Weighted clusters for the spin-1/2 Heisenberg model in a field on the J₁–J₂ kagome lattice, J = (1, 0.2), h = 2.5

Spins 1/2 sit on the infinite J₁–J₂ kagome lattice. Its 2D cell has three sites (A1 to A3), and A2(1,−1) is A2 shifted by (1,−1) cells. Each cell's twelve bonds form two symmetry classes:
class 1, J₁ = 1: A1–A2, A1–A2(1,−1), A1–A3, A1–A3(0,−1), A2–A3, A2–A3(−1,0) (first neighbours, making a connected net)
class 2, J₂ = 0.2: A1–A2(1,0), A1–A2(0,−1), A1–A3(−1,0), A1–A3(1,−1), A2–A3(0,−1), A2–A3(−1,1) (second neighbours, making separate nets)
H = Σ J Sᵢ·Sⱼ − h Σ Sᶻᵢ counts each bond once, with h = 2.5 and ħ = 1. Bound the ground-state energy per site, e.

Bounds are rounded outwards (lower ones down, upper ones up), and a tiny safety margin can shift even round values. Gaps and percentages come from the printed numbers.

Let c₁, c₂ be the means of ⟨S·S⟩ over each class and m that of ⟨Sᶻ⟩ over the sites. Then e = 2c₁ + 0.4 c₂ − 2.5 m. Let each bond take the field (25/48)|J| from each end. One bond splits by its total Sᶻ, with levels −0.75, 0.25, −13/48, 37/48 in class 1; −0.15, 0.05, −13/240, 37/240 in class 2. Term by term, e ≥ −2 × 0.75 − 2 × 0.15 = −1.8000.

Any state bounds e from above. These repeat a unit along the given cell vectors, perhaps with commuting or disjoint gates on top, so that interval arithmetic can evaluate them on the infinite lattice.
optimized unit | repeated by | e ≤
three unentangled spins | (1,0) (0,1) | −0.7340
three spins with 12 commuting gates exp(−iθSᶻSᶻ), one a bond, in local axes | (1,0) (0,1) | −0.7823
one 15-site cluster | (2,−3) (1,1) | −0.7833
one 12-site cluster joined by two 4-site gates | (2,0) (0,2) | −0.7971

For Anderson's cluster bound, spread one cell's total couplings, 6 for c₁, 1.2 for c₂ and −7.5 for m, over the matching terms in a cluster, to make an operator W. Averaged over its symmetry copies, ⟨W⟩ = 3e in the ground state, so e ≥ λ/3 for its lowest eigenvalue λ. The weights can be tuned, and other terms added with weights that cancel over equivalent places, since neither changes that average. These are six of 50 clusters tried with tuned weights, each the best trade-off of bound and simplicity in its size range, except II, picked as a weaker contrast:
I, A1 with four of its eight neighbours: A1, A2, A3, A3(0,−1), A2(1,−1)
II, a class-2 triangle with three of its 15 neighbours: A1, A2(1,0), A3(1,−1), A3, A1(1,0), A2(1,−1)
III, a class-1 triangle with four of its twelve neighbours: A1, A2, A3, A1(0,1), A3(0,−1), A2(1,0), A2(1,−1)
IV, a class-1 triangle with six of its twelve neighbours: A1, A2, A3, A1(0,1), A2(1,0), A3(−1,0), A3(0,−1), A1(−1,1), A2(1,−1)
V, a class-2 triangle with nine of its 15 neighbours: A1, A2(1,0), A3(1,−1), A3, A1(1,0), A2(1,−1), A2, A1(0,1), A3(1,0), A3(0,−1), A1(1,−1), A2(2,−1)
VI, a square with eight of its 16 neighbours and two further sites: A1, A2, A1(−1,0), A2(0,−1), A3(−1,0), A3(0,−1), A3, A3(−1,−1), A1(0,−1), A2(−1,0), A1(−1,1), A2(1,−1), A3(−2,1), A3(1,−2)

The table has certified lower bounds on e, with the number of free weights in brackets. The gap is from a row's best bound to the best trial state's energy, relative to that energy's magnitude, 0.7971.
cluster | sites | bonds by class | equal weights | tuned weights | added pair terms | added three-site terms | gap | seconds
I | 5 | 6+2 | −0.9834 | −0.8732 (2) | −0.8701 (4) | −0.8701 (5) | 9.2% | 0.1
II | 6 | 6+6 | −1.0556 | none free | none free | none free | 32% | 0.1
III | 7 | 9+4 | −0.9431 | −0.8483 (8) | −0.8415 (20) | −0.8371 (47) | 5.0% | 0.5
IV | 9 | 12+6 | −0.9303 | −0.8335 (3) | −0.8329 (7) | −0.8320 (16) | 4.4% | 0.6
V | 12 | 18+12 | −0.8966 | −0.8257 (3) | −0.8252 (7) | −0.8213 (16) | 3.0% | 3
VI | 14 | 18+16 | −0.9806 | −0.8256 (12) | −0.8240 (46) | not run | 3.4% | 16
On V, tuned weights close 71% of the gap from −0.8966, added pair terms 0.50% and added three-site terms 3.9%. The 5 sites of I beat the 6 of II by 0.1855.

Number the sites of V from 1 to 12. Each row's terms share its weight evenly.
for | terms | equal weight | mean in a ground state of that W | tuned weight
c₁ | 1–4, 1–6, 2–4, 2–5, 3–5, 3–6 | 2 | −0.361 | 2.7
c₁ | 1–7, 1–10, 2–8, 2–9, 3–11, 3–12, 4–7, 4–8, 5–9, 5–12, 6–10, 6–11 | 4 | −0.072 | 3.3
c₂ | 1–2, 1–3, 2–3, 4–5, 4–6, 5–6 | 0.6 | 0.124 | 1
c₂ | 7–8, 7–10, 8–9, 9–12, 10–11, 11–12 | 0.6 | 0.201 | 0.2
m | 1, 2, 3, 4, 5, 6 | −3.75 | 0.058 | −5.6
m | 7, 8, 9, 10, 11, 12 | −3.75 | 0.442 | −1.9
Equal weights let m be 0.058 on site 1 but 0.442 on the equivalent site 7. Tuning gives these two terms the weights −0.93 and −0.32, and both means become 0.250 in a mixture of the tuned W's lowest states. For total Sᶻ = 1, 2, 3, 4, 5, W's lowest levels are −2.2990, −2.4418, −2.4776, −2.4679, −2.2762, and no other sector goes below the least of them. With these rounded weights, interval Cholesky factorization proves W ≥ −2.4777, so e ≥ −0.8259. The table's −0.8257 comes from a separate certificate, with the weights tuned to seven decimals.

That optimum still tells apart operators that the lattice makes equivalent. Added terms equalize the set below, the best of up to four tried, using one of the four further free weights.
added terms | mean beforehand | weight
Sᶻ₁Sᶻ₄, Sᶻ₁Sᶻ₆, Sᶻ₂Sᶻ₄, Sᶻ₂Sᶻ₅, Sᶻ₃Sᶻ₅, Sᶻ₃Sᶻ₆ | 0.009 | 1.07
Sᶻ₁Sᶻ₇, Sᶻ₁Sᶻ₁₀, Sᶻ₂Sᶻ₉, Sᶻ₅Sᶻ₉, Sᶻ₅Sᶻ₁₂, Sᶻ₆Sᶻ₁₀, Sᶻ₄Sᶻ₇, Sᶻ₂Sᶻ₈, Sᶻ₄Sᶻ₈, Sᶻ₃Sᶻ₁₁, Sᶻ₆Sᶻ₁₁, Sᶻ₃Sᶻ₁₂ | 0.006 | −1.07
The six earlier weights are now 2.52, 3.48, 1.04, 0.16, −5.97, −1.53. With this rounding, W ≥ −2.4756, so e ≥ −0.8252, a gain of 0.0007.

The best lower bound is the table's entry for V with added three-site terms, whose certificate isn't printed. So −0.8213 ≤ e ≤ −0.7971, which is 0.0631 to 0.0873 below the unentangled state's −0.7340. Diagonalizing 12 sites with periods (2,0) (0,2) gives an uncertified −0.8191.
uncertified mean | optimum of cluster V | best trial state | difference × coefficient in e
c₁ | −0.0922 | −0.0704 | 0.0436
c₂ | 0.0167 | 0.0193 | 0.0010
m | 0.2574 | 0.2656 | −0.0205
The last column adds up to 0.0241, which differs from cluster V's gap of 0.0242 owing to rounding.

Retuning cluster V, without added terms, at other values of h gives these bounds, beside its uncertified means:
h | e ≥ | c₁ | c₂ | m
1 | −0.5439 | −0.20 | −0.07 | 0.12
1.5 | −0.6243 | −0.18 | −0.04 | 0.17
2 | −0.7123 | −0.16 | −0.003 | 0.20
3 | −0.9729 | 0.003 | 0.05 | 0.33
3.5 | −1.1584 | 0.12 | 0.12 | 0.42
4.5 | −1.6501 | 0.25 | 0.25 | 0.50
Used as a trial state at another h, the original ground state has energy e + (−m)(h − 2.5), which can't be below that row's bound. Since e ≤ −0.7971, h = 3 gives m ≤ (−0.9729 + 0.7971)/(−0.5) ≤ 0.352 and h = 1.5 gives m ≥ (−0.6243 + 0.7971)/1 ≥ 0.172.